Electrons at fillings 1/4, 3/8 and 5/7 of the lowest Landau level, with softened Coulomb repulsion

Spin-polarized electrons on the infinite plane are confined to the lowest Landau level, with ν particles per flux quantum. Lengths are in magnetic lengths ℓ, and energies in e²/ℓ. The Coulomb law is softened over a length 0.8. The pair potential is v(r) = 1/√(r² + 0.64), with transform v̂(k) = 2π exp(−0.8k)/k. We bound ε, the least interaction energy per particle less the uniform mean field, in this projected model.

Bounds are rounded outwards: lower ones and their terms down, and upper ones (the trial states' energies) up. Gaps and percentages come from the printed numbers.

The guiding centres Rⱼ have a structure factor s = ⟨|Σⱼ exp(ik·Rⱼ)|²⟩/N ≥ 0, averaged over angles and without the mean density's peak. Write x = k² and [f] = ∫s f exp(−x/2) dx. A particle has on average aₘ = 2ν − 2(−1)ᵐ + [Lₘ] ≥ 0 partners of relative angular momentum m, with Laguerre's Lₘ(x). The statistics make aₘ = 0 for even m. Pairs of holes can't be negative in number either, so aₘ ≥ 8 − 4/ν for odd m. With U = v̂/(4π), ε = ε₀ + [U]/2, where ε₀ = −½∫U exp(−x/2) dx = −0.36566, rounded down. Since s ≥ 0, any W ≤ U has [W] ≤ [U]. A certificate is a W whose moment the constraints bound from below. Interval arithmetic proves each inequality for all x > 0.

Those are the pair constraints. For three-fermion operators O, ⟨O†O + OO†⟩ ≥ 0 gives matrix conditions on the same unknowns. T2 is for a pair with odd m and a hole with angular momentum j about it, up to some m + j. Its diagonal is aₘ/4 + [ψ] ≥ 1, where ψ = 2(i!/(i + l)!) xˡ Lᵢ⁽ˡ⁾(x)² exp(−x/2), i = min(m, j) and l = |m − j|. T1 is for three particles, up to some total angular momentum, and starts with 3a₁ + a₃ ≥ 16 − 16/(3ν).

ν = 1/4. Use T2 for m = 1 and j = 2, with ψ = x(2 − x)² exp(−x/2).
W = 0.1909L₀ + 0.06315L₁ + 0.0132L₂ + 0.0016L₃ + 0.0122ψ = 0.26885 − 0.09435x + 0.018x²/2 − 0.0016x³/6 + 0.0122ψ ≤ U

x | 0.5 | 1 | 2 | 4 | 7.3 | 12.2
U | 0.4016 | 0.2247 | 0.1141 | 0.0505 | 0.0213 | 0.0088
W | 0.2346 | 0.1906 | 0.1140 | 0.0448 | 0.0210 | 0.0078

So [W] = 0.2909 − 0.5377ν + 0.0601a₁ + 0.0016a₃ + 0.0122(a₁/4 + [ψ] − 1), and ε ≥ −0.36566 + 0.07823 = −0.28743.

ν = 3/8.
W = 0.1747L₀ + 0.0498L₁ + 0.0136L₂ + 0.0033L₃ = 0.2414 − 0.0869x + 0.0235x²/2 − 0.0033x³/6 ≤ U

x | 0.5 | 1 | 2 | 2.7 | 4 | 8 | 15
U | 0.4016 | 0.2247 | 0.1141 | 0.0817 | 0.0505 | 0.0184 | 0.0058
W | 0.2008 | 0.1657 | 0.1102 | 0.0816 | 0.0466 | 0.0166 | −0.2746

So [W] ≥ 0.09521 + 0.0399a₁ + 0.0033(3a₁ + a₃ − 16/9), and ε ≥ −0.36566 + 0.04760 = −0.31806.

ν = 5/7.
W = 0.2057L₀ + 0.0675L₁ + 0.0228L₂ + 0.0072L₃ + 0.0017L₄ + 0.0003L₅ = 0.3052 − 0.143x + 0.0576x²/2 − 0.017x³/6 + 0.0032x⁴/24 − 0.0003x⁵/120 ≤ U

x | 0.5 | 1 | 2.2 | 4 | 7.8 | 10 | 15 | 20.1
U | 0.4016 | 0.2247 | 0.1029 | 0.0505 | 0.0192 | 0.0126 | 0.0058 | 0.0031
W | 0.2406 | 0.1883 | 0.1028 | 0.0442 | 0.0188 | 0.0052 | −0.0707 | −0.3808

So [W] = 0.0544 + 0.0675(a₁ − 12/5) + 0.0072(a₃ − 12/5) + 0.0003(a₅ − 12/5), and ε ≥ −0.36566 + 0.02720 = −0.33846.

Upper bounds come from Hartree–Fock states. Uniform occupation gives νε₀, and each density wave adds its direct energy less its exchange.

State | ν = 1/4 | ν = 3/8 | ν = 5/7
uniform occupation | −0.0914 | −0.1371 | −0.2611
stripes | −0.2365 (period 4.8) | −0.2676 (period 4.4) | −0.3181 (period 4.6)
triangular Wigner crystal | −0.2661 | −0.2864 | −0.3288 (of holes)
triangular crystal of 2-particle bubbles | −0.2210 | −0.2683 | −0.3145 (of holes)

Optimized lower bounds follow, first from the pair constraints up to a given m, and last with one group of them left out.

Constraints | ν = 1/4 | ν = 3/8 | ν = 5/7 | Time
s ≥ 0 alone | −0.3657 | −0.3657 | −0.3657 | –
m ≤ 1 | −0.3035 | −0.3239 | −0.3433 | 0.07 s
m ≤ 3 | −0.2881 | −0.3199 | −0.3387 | 0.05 s
m ≤ 5 | −0.2858 | −0.3189 | −0.3384 | 0.06 s
m ≤ 7 | −0.2858 | −0.3189 | −0.3383 | 0.06 s
m ≤ 11 | −0.2855 | −0.3182 | −0.3382 | 0.09 s
m ≤ 15 | −0.2853 | −0.3182 | −0.3381 | 0.1 s
m ≤ 19 | −0.2853 | −0.3182 | −0.3381 | 0.1 s
pairs and T1 to 15 | −0.2853 | −0.3171 | −0.3381 | 0.2 s
pairs and T2 to 4 | −0.2853 | −0.3182 | −0.3381 | 0.1 s
pairs and T2 to 10 | −0.2842 | −0.3130 | −0.3367 | 0.7 s
pairs and T1 to 15 and T2 to 16 | −0.2817 | −0.3121 | −0.3359 | 1.2 s
m ≤ 19 without the statistics' zeros | −0.2855 | −0.3196 | −0.3383 | –
m ≤ 19 without aₘ ≥ 0 | −0.3243 | −0.3312 | −0.3381 | –
m ≤ 19 without hole pairs | – | – | −0.3499 | –

With gaps relative to the best trial state's gain over uniform occupation:
At ν = 1/4, −0.2817 ≤ ε ≤ −0.2661 (8.9%); T1 and T2 close 19% of the gap that pairs leave.
At ν = 3/8, −0.3121 ≤ ε ≤ −0.2864 (17%); T1 and T2 close 19% of the gap that pairs leave.
At ν = 5/7, −0.3359 ≤ ε ≤ −0.3288 (10%); T1 and T2 close 24% of the gap that pairs leave.

The first amplitudes at the relaxations' optima are uncertified, and 0 means under 0.0005.

m | 1 | 3 | 5 | 7
pseudopotential Vₘ | 0.402 | 0.269 | 0.214 | 0.183
ν = 1/4: aₘ with pair constraints | 0 | 0 | 0.60 | 5.27
with T1 and T2 | 0 | 0 | 2.35 | 0.90
in the best trial state | 0.06 | 0.54 | 1.42 | 1.78
ν = 3/8: aₘ with pair constraints | 0 | 1.37 | 4.63 | 0.57
with T1 and T2 | 0 | 2.43 | 2.11 | 1.02
in the best trial state | 0.46 | 1.80 | 2.13 | 1.34
ν = 5/7: aₘ with pair constraints | 2.40 | 2.40 | 3.49 | 3.83
with T1 and T2 | 2.40 | 2.64 | 3.36 | 2.86
in the best trial state | 2.45 | 2.76 | 3.12 | 3.10